How much frustration a ferromagnet on a modulated face-centred cubic lattice survives, J = (J₁, −1, −0.25)

Spins 1/2 sit on an infinite face-centred cubic lattice with a periodic pattern of couplings. Its 3D cell has two sites (A1, A2), and A2(1,1,0) is A2 shifted by (1,1,0) cells. Each cell's twelve bonds form three symmetry classes:
class 1, J₁ > 0: A1–A2, A1–A2(1,1,0), A1–A2(1,0,1), A1–A2(0,1,1) (making separate nets)
class 2, J₂ = −1: A1–A2(1,0,0), A1–A2(0,1,0), A1–A2(0,0,1), A1–A2(1,1,1) (making separate nets)
class 3, J₃ = −0.25: A1–A1(1,0,0), A1–A1(0,1,0), A2–A2(1,0,0), A2–A2(0,1,0) (making sheets)
H = Σ J Sᵢ·Sⱼ counts each bond once, with ħ = 1. Bound J₁*, the largest J₁ at which the fully polarized state is a ground state.

Bounds are rounded outwards (lower ones down, upper ones up), and a tiny safety margin can shift even round values. Gaps and percentages come from the printed bounds.

Let p₁, p₂, p₃ average the singlet projector Π = 1/4 − S·S by class. A cell's energy exceeds the polarized state's by −4J₁p₁ + 4p₂ + p₃. Three spins obey aΠ₁₂ + bΠ₂₃ ≥ Π₁₃/(1/a + 1/b) for a, b > 0, like conductances in series. The path A1–A2(1,0,0)–A2 spans a class-1 bond. Sharing each ferromagnetic coupling among that path's symmetry copies gives 1 to its one class-2 bond and 1/4 to its one class-3 bond. So J₁* ≥ 1/(1 + 4) = 1/5.

To test a magnon, tilt the spins by small angles proportional to u = 1, −1 on A1, A2, changing sign with each step along the first, second or third axis. A bond's Π is then proportional to (Δu)², and by class Σ(Δu)² is 4 × 2² = 16, 0 and 4 × 2² = 16. So J₁* ≤ (0.25 × 16)/16 = 1/4 = 0.25.

Each of these optimized states lies below the polarized one for J₁ over its entry, by interval arithmetic.
state | J₁* ≤
four unentangled spins, repeated by (1,1,0) (1,0,−1) (1,−1,0), with p₁ = 0.50 | 0.251
one 16-site and one 8-site cluster, repeated by (2,1,−1) (2,−1,1) (1,2,1), with p₁ = 0.51 | 0.245
one 8-site cluster joined by two 4-site gates, repeated by (1,0,1) (1,0,−1) (0,2,0), with p₁ = 0.52 | 0.243
A search for compact bound states of two, three or four magnons found none that beats one magnon.

Spread the coefficients of −4J₁p₁ + 4p₂ + p₃ over a cluster to make an operator W, perhaps with added terms whose weights cancel over equivalent places. If W ≥ 0, then summing its symmetry copies shows that no state lies below the polarized one, so J₁* ≥ J₁. Here are six of 50 clusters tried with tuned weights, each the best trade-off of bound and simplicity in its size range, except IV, picked as a weaker contrast:
I, a tetrahedron with one of its 24 neighbours: A1, A2, A1(0,−1,0), A2(1,0,0), A1(−1,−1,0)
II, a class-2 bond with six of its 18 neighbours: A1, A2(1,0,0), A1(0,0,−1), A2(1,0,1), A2, A1(1,0,0), A1(0,−1,0), A2(1,1,0)
III, a class-2 bond with eight of its 18 neighbours: A1, A2(1,0,0), A1(0,0,−1), A2(1,0,1), A2(0,1,0), A1(1,−1,0), A2, A1(1,0,0), A1(0,−1,0), A2(1,1,0)
IV, A1 with eight of its twelve neighbours and two further sites: A1, A2, A2(1,1,0), A2(1,0,1), A2(0,1,1), A1(0,0,1), A1(0,0,−1), A2(1,0,0), A2(0,1,0), A2(0,0,1), A2(1,1,1)
V, A1 with its twelve neighbours: A1, A1(1,0,0), A1(−1,0,0), A1(0,1,0), A1(0,−1,0), A2, A2(1,1,0), A2(1,0,1), A2(0,1,1), A2(1,0,0), A2(0,1,0), A2(0,0,1), A2(1,1,1)
VI, A1 with its twelve neighbours and two further sites: A1, A2, A2(1,1,0), A2(1,0,1), A2(0,1,1), A1(0,0,1), A1(0,0,−1), A2(1,0,0), A2(0,1,0), A2(0,0,1), A2(1,1,1), A1(1,0,0), A1(−1,0,0), A1(0,1,0), A1(0,−1,0)
The table has the best J₁ at which a search by Newton's method certified each, to 0.001, with the number of free weights in brackets.
cluster | sites | equal weights | tuned weights | added pair terms | added four-site terms | gap relative to 0.243 | seconds
I | 5 | 0.213 | 0.218 (5) | none free | 0.218 (6) | 10% | 0.1
II | 8 | 0.214 | 0.228 (3) | none free | 0.228 (4) | 6.2% | 0.6
III | 10 | 0.207 | 0.231 (6) | 0.231 (7) | 0.231 (24) | 4.9% | 1
IV | 11 | 0.199 | 0.199 (2) | 0.217 (5) | 0.217 (11) | 11% | 1
V | 13 | 0.224 | 0.233 (3) | 0.233 (6) | not run | 4.1% | 3
VI | 15 | 0.226 | 0.233 (5) | 0.233 (10) | not run | 4.1% | 20

At J₁ = 0.23, number the sites of III from 1 to 10 and share out these weights evenly:
Π, class 1, total −0.92: −0.1 over 1–4, 2–3; −0.82 over 1–7, 1–10, 2–8, 2–9; 0 over 3–5, 4–6
Π, class 2, total 4: 2.9 over 1–2; 0.4 over 1–5, 2–6; 0.4 over 3–7, 3–10, 4–8, 4–9; 0.3 over 7–9, 8–10
Π, class 3, total 1: 0.9 over 1–8, 1–9, 2–7, 2–10; 0.1 over 5–7, 5–10, 6–8, 6–9
Interval Cholesky factorization proves W ≥ 0.0021 outside the polarized multiplet, where it vanishes, so J₁* ≥ 0.23. The table's 0.231 comes from a separate certificate at that J₁, with the weights tuned to seven decimals.

The best lower bound is the table's entry for V with tuned weights, whose certificate isn't printed. So 0.233 ≤ J₁* ≤ 0.243. Cluster V closes 77% of the distance from 0.2 to 0.243. The softest single magnon found would put the threshold at 0.250, which the state of one 8-site cluster joined by two 4-site gates proves too high by at least 0.007.